Building the Kantorovich potential of seven electrons on 13 sites of a triangular lattice

A finite lattice model has seven electrons, at most one per site. Along two unit vectors at 60°, the sites are A (2,0), B (2,1), C (3,1), D (1,2), E (2,2), F (3,2), G (4,2), H (0,3), J (1,3), K (1,4), L (2,4), M (1,5), P (2,5):

   A
    B C
   D E F G
  H J
     K L
      M P

The screened pair energy 200 exp(−r/5)/r is rounded to w = 164, 82, 67, 45, 37, 29, 27, 22, 17, 15 at squared distances r² = 1, 3, 4, 7, 9, 12, 13, 16, 21, 25. The mean occupations are ρ = A 0.8, B 0.8, C 0.8, D 0.8, E 0.8, F 0.4, G 0.4, H 0.4, J 0.4, K 0.4, L 0.4, M 0.4, P 0.2. A plan is a mixture of configurations (lists of occupied sites) with these means, and V is the least mean repulsion of any plan. No quantum state with these occupations has less.

The pair energies are
    B   C   D   E   F   G   H   J   K   L   M   P
A 164  82  82  67  45  29  45  45  27  22  17  15
B     164 164 164  82  45  67  82  45  37  27  22
C          82 164 164  82  45  67  45  45  29  27
D             164  67  37 164 164  67  45  37  27
E                 164  67  82 164  82  67  45  37
F                     164  45  82  67  82  45  45
G                          27  45  45  67  37  45
H                             164  82  45  45  29
J                                 164  82  67  45
K                                     164 164  82
L                                         164 164
M                                             164

Given any potential u on the sites, call a configuration's repulsion minus its sum of u its net energy. If c is the lowest of the 1716 net energies, averaging gives V ≥ c + Σ u_i ρ_i. Start from the Hartree potential Σ_{j≠i} w_ij ρ_j, rounded: u = A 411, B 683, C 590, D 631, E 723, F 621, G 371, H 491, J 668, K 504, L 447, M 366, P 332. The lowest is ABEFHKP, with c = 1458 − 411 − 683 − 723 − 621 − 491 − 504 − 332 = −2307, so V ≥ −2307 + 3884 = 1577.

If every lowest configuration has at most k electrons in a set S, but ρ(S) > k, raising u on S by δ gains δ(ρ(S) − k), until a fuller configuration ties. Each step scans many sets for an S with a large gain. It lists the configurations that are lowest, then one that ties with them soonest and its present net energy.
1. S = ABCDEKLM has ρ = 5.2 but gets 4 from ABEFHKP. ABEFHKL has 5 there, at 1645 − 411 − 683 − 723 − 621 − 491 − 504 − 447 = −2235, so δ = 72. Now u = (483, 755, 662, 703, 795, 621, 371, 491, 668, 576, 519, 438, 332), c = −2595, V ≥ 1663.4.
2. S = ABCDEGHJ has ρ = 5.2 but gets 4 from ABEFHKL, ABEFHKP. ACDEGKL has 5 there, at 1532 − 483 − 662 − 703 − 795 − 371 − 576 − 519 = −2577, so δ = 18. Now u = (501, 773, 680, 721, 813, 621, 389, 509, 686, 576, 519, 438, 332), c = −2667, V ≥ 1685.
3. S = BCDEFGH has ρ = 4.4 but gets 4 from ABEFHKL, ABEFHKP, ACDEGKL, ACDEGKM. BCDEGKM has 5 there, at 1756 − 773 − 680 − 721 − 813 − 389 − 576 − 438 = −2634, so δ = 33. Now u = (501, 806, 713, 754, 846, 654, 422, 542, 686, 576, 519, 438, 332), c = −2799, V ≥ 1698.2.
4. S = DEHJ has ρ = 2.4 but gets 2 from ABEFHKL, ABEFHKP, ACDEGKL, ACDEGKM, BCDEGKM. ACDEGHK has 3 there, at 1567 − 501 − 713 − 754 − 846 − 422 − 542 − 576 = −2787, so δ = 12. Now u = (501, 806, 713, 766, 858, 654, 422, 554, 698, 576, 519, 438, 332), c = −2823, V ≥ 1703.
5. S = ABD has ρ = 2.4 but gets 2 from ABEFHKL, ABEFHKP, ACDEGHK, ACDEGHL, ACDEGHM, ACDEGJM, ACDEGKL, ACDEGKM, BCDEGKM. ABCDFJM has 3 there, at 1758 − 501 − 806 − 713 − 766 − 654 − 698 − 438 = −2818, so δ = 5. Now u = (506, 811, 713, 771, 858, 654, 422, 554, 698, 576, 519, 438, 332), c = −2833, V ≥ 1705.
6. S = BDEJLP has ρ = 3.4 but gets at most 3 from ABCDFJM, ABEFHKL, ABEFHKP, ACDEGHK, ACDEGHL, ACDEGHM, ACDEGJM, ACDEGKL, ACDEGKM, BCDEGKM. ABDEFKP has 4 there, at 1679 − 506 − 811 − 771 − 858 − 654 − 576 − 332 = −2829, so δ = 4. Now u = (506, 815, 713, 775, 862, 654, 422, 554, 702, 576, 523, 438, 336), c = −2845, V ≥ 1706.6.
7. S = BDEHJ has ρ = 3.2 but gets at most 3 from ABCDFJM, ABDEFKP, ABEFHKL, ABEFHKP, ACDEGHL, ACDEGJM, ACDEGKL, BCDEGKM. BCDEGHM has 4 there, at 1738 − 815 − 713 − 775 − 862 − 422 − 554 − 438 = −2841, so δ = 4. Now u = (506, 819, 713, 779, 866, 654, 422, 558, 706, 576, 523, 438, 336), c = −2857, V ≥ 1707.4.
8. S = BCEJLP has ρ = 3.4 but gets 3 from ABCDFJM, ABDEFKP, ABEFHKL, ABEFHKP, ACDEGHL, ACDEGJM, BCDEGHM, BCDEGKM. ABCEHKL has 4 there, at 1705 − 506 − 819 − 713 − 866 − 558 − 576 − 523 = −2856, so δ = 1. Now u = (506, 820, 714, 779, 867, 654, 422, 558, 707, 576, 524, 438, 337), c = −2860, V ≥ 1707.8.

The lowest configurations can now be mixed into ρ, and such a plan attains the bound:
probability | configuration | repulsion | sum of u
0.2 | ABCDFJM | 1758 | 4618
0.2 | ABCEHKL | 1705 | 4565
0.2 | ABDEFKP | 1679 | 4539
0.2 | ACDEGJM | 1573 | 4433
0.2 | BCDEGHL | 1824 | 4684
Hence V = 0.2·1758 + 0.2·1705 + 0.2·1679 + 0.2·1573 + 0.2·1824 = 1707.8, which is 234.28 below the mean field, Σ_{i<j} w_ij ρ_i ρ_j = 1942.08. Relative to that 234.28, the gap was 56% initially, 9.7% after step 2, 2.0% after step 4, 0.51% after step 6 and 0.17% after step 7.

An error in the potential leaves the bound valid, at this price:
change | a lowest configuration | change in c | change in Σ u_i ρ_i | loss
u_A + 5 | ABCDFJM | −5 | 4 | 1
u_A − 5 | BCDEGHL | 0 | −4 | 4
u_D + 5 | ABCDFJM | −5 | 4 | 1
u_D − 5 | ABCEHKL | 0 | −4 | 4
u_G + 5 | ACDEGHL | −5 | 2 | 3
u_G − 5 | ABCDFJM | 0 | −2 | 2
u_K + 5 | ABCEHKL | −5 | 2 | 3
u_K − 5 | ABCDFJM | 0 | −2 | 2